³⁵Cl in the s1/2–d3/2–f7/2 shell model with pairing and quadrupole forces

³⁵Cl is modelled as three protons and four neutrons outside an inert ²⁸Si core, in the finite basis of the orbits 1s1/2, 0d3/2 and 0f7/2 at ε = 0, 1.3 and 3.6 MeV. They interact only through isovector pairing of time-reversed states, with G = 0.6 MeV (so that a J = 0 pair in one orbit gains (j + ½)G), and the force −0.25 MeV·(r₁r₂/b²)² P₂(cos θ₁₂) between distinct nucleons, for oscillator orbitals of length b. Bound the ground-state energy E, the lowest of 32,257 levels.

Bounds are rounded outwards (lower ones down, upper ones up). Gaps come from the printed numbers, and each set of other percentages is rounded to sum to 100%, counting any unlisted rest.

Some diagonal elements of the interaction V, in MeV:
d3/2–d3/2, J = 0…3: −1.81, −0.12, 0.37, −0.12
d3/2–f7/2, J = 2…5: −0.56, 0.19, 0.49, −0.26 (T = 0) and −0.56, 0.19, 0.49, −0.26 (T = 1)
f7/2–f7/2, J = 0…7: −3.61, −0.98, −0.56, −0.06, 0.40, 0.63, 0.40, −0.56
Between J = 0 pairs in s1/2, d3/2, f7/2, V ≈ [−0.60, −1.56, −1.20; −1.56, −1.81, −1.70; −1.20, −1.70, −3.61].

Average over all determinants of protons (s1/2)² (d3/2)¹, neutrons (s1/2)² (d3/2)². Pair counts times means of the unrounded V, isospin 0 then 1, are 3·0 + 3·(−0.600) for s1/2–s1/2, 3·(−0.250) + 9·0.250 for s1/2–d3/2 and 1.25·(−0.122) + 1.75·0.004 for d3/2–d3/2. With Σε = 3.9, this centroid gives E ≤ 3.46.

H is the sum over 21 pairs of V + (ε₁ + ε₂)/6, whose lowest eigenvalues, with their (J, T), are at least −4.579 (0⁺, 1), −0.788 (1⁺, 0), −0.426 (0⁺, 1) and −0.042 (1⁺, 0). So E ≥ 21·(−4.579) ≥ −96.16. By Sasaki's bound one pair state holds at most (7 − 1)/2 = 3 pairs, so filling the multiplets gives E ≥ 9·(−4.579) + 9·(−0.788) + 3·(−0.426) ≥ −49.59.

Minimizing ⟨H⟩ over two-body density matrices that obey necessary conditions gives a lower bound. Coupled to good angular momentum, the matrix has 47 entries, with ⟨T²⟩ ≥ 3/4. D, Q and G require ⟨O†O⟩ ≥ 0 for O = aa, a†a† and a†a, and T1 and T2 require ⟨O†O + OO†⟩ ≥ 0 for a†a†a† and a†a†a, in blocks labelled by the rank, parity and isospin of O. Where a row's optimum clearly violates a block not yet imposed, one is named.
conditions | blocks, largest size | E ≥ | gap | violated eigenvalue | time
D | 18, 4 | −96.15 | 1423% | G(1⁺, 0): −1.7 | 30 ms
DQ | 36, 4 | −96.15 | 1423% | G(1⁺, 0): −1.7 | 80 ms
DG | 42, 5 | −10.28 | 110% | T2(1/2⁺, 1/2): −0.11 | 90 ms
DQG | 60, 5 | −10.28 | 110% | T2(1/2⁺, 1/2): −0.11 | 0.1 s
+T1 | 93, 13 | −10.24 | 109% | T2(1/2⁺, 1/2): −0.10 | 0.3 s
+T2 | 132, 38 | −7.73 | 71% | – | 0.8 s
From above, Hartree–Fock (0.2 s) gives 1.82 and diagonalization in the better parity sector (16,160 states, 0.5 s) gives −3.08. So −7.73 ≤ E ≤ −3.08 MeV, with the lower bound from the +T2 row, whose own certificate isn't printed. Gaps to that upper bound are shares of 6.54 MeV, the trial state's gain below the centroid.

In the trial state, the DQG certificate's squares make up its gap of 7.20 MeV (G 55%, D 45%). Of its 24 G blocks, these matter most. Listed, from unrounded values, are the lowest eigenvalue at the DQ optimum, the MeV lost if the block is dropped, its squares' value in the trial state, and the main transitions in its leading square.
block | eigenvalue | loss | value | transitions
(1⁺, 0) | −1.65 | 5.6 | 1.36 | 64% d3/2→d3/2, 14% d3/2→s1/2, 13% f7/2→f7/2
(4⁻, 0) | −1.31 | 1.4 | 0.44 | 66% f7/2→s1/2, 16% s1/2→f7/2, 13% f7/2→d3/2
(3⁻, 0) | −1.31 | 1.2 | 0.42 | 53% f7/2→s1/2, 28% f7/2→d3/2, 11% s1/2→f7/2
(5⁻, 0) | −1.23 | 1.2 | 0.19 | 67% f7/2→d3/2, 33% d3/2→f7/2
(2⁻, 0) | −1.23 | 0.73 | 0.13 | 69% f7/2→d3/2, 31% d3/2→f7/2
(2⁺, 0) | −1.55 | 0.54 | 0.35 | 60% d3/2→s1/2, 40% s1/2→d3/2
(7⁺, 0) | −1.04 | 0.53 | 0.07 | 100% f7/2→f7/2
(3⁺, 0) | −1.46 | 0.34 | 0.10 | 98% f7/2→f7/2

The orbits' occupations (uncertified), and the number of pairs in the fullest J = 0 isotriplet, with I the total spin:
optimum | s1/2 | d3/2 | f7/2 | pairs | ⟨I²⟩
DQ | 1.32 | 2.34 | 3.34 | 21.00 | −312.0
DQG | 1.84 | 2.42 | 2.73 | 3.31 | 0.0
+T1 | 1.81 | 2.34 | 2.86 | 3.30 | 0.0
+T2 | 2.30 | 2.24 | 2.46 | 2.98 | 1.4
Hartree–Fock | 3.65 | 3.35 | 0 | 2.52 | 7.9
diagonalization | 2.33 | 3.07 | 1.60 | 2.52 | 0.8

The lowest level of each of these spins, with the same H, has these two lower bounds and upper bound:
I | DQG | +T2 | E ≤
1/2 | −10.27 | −7.73 | −3.08
3/2 | −10.21 | −7.71 | −3.08
5/2 | −10.10 | −7.57 | −0.42
7/2 | −9.93 | −7.25 | −2.56
9/2 | −9.68 | −6.71 | 1.19
11/2 | −9.22 | −5.98 | 0.21
13/2 | −8.57 | −5.09 | 2.09
These figures can't order I = 3/2, 5/2, 7/2, 9/2, 11/2 or 13/2 against I = 1/2.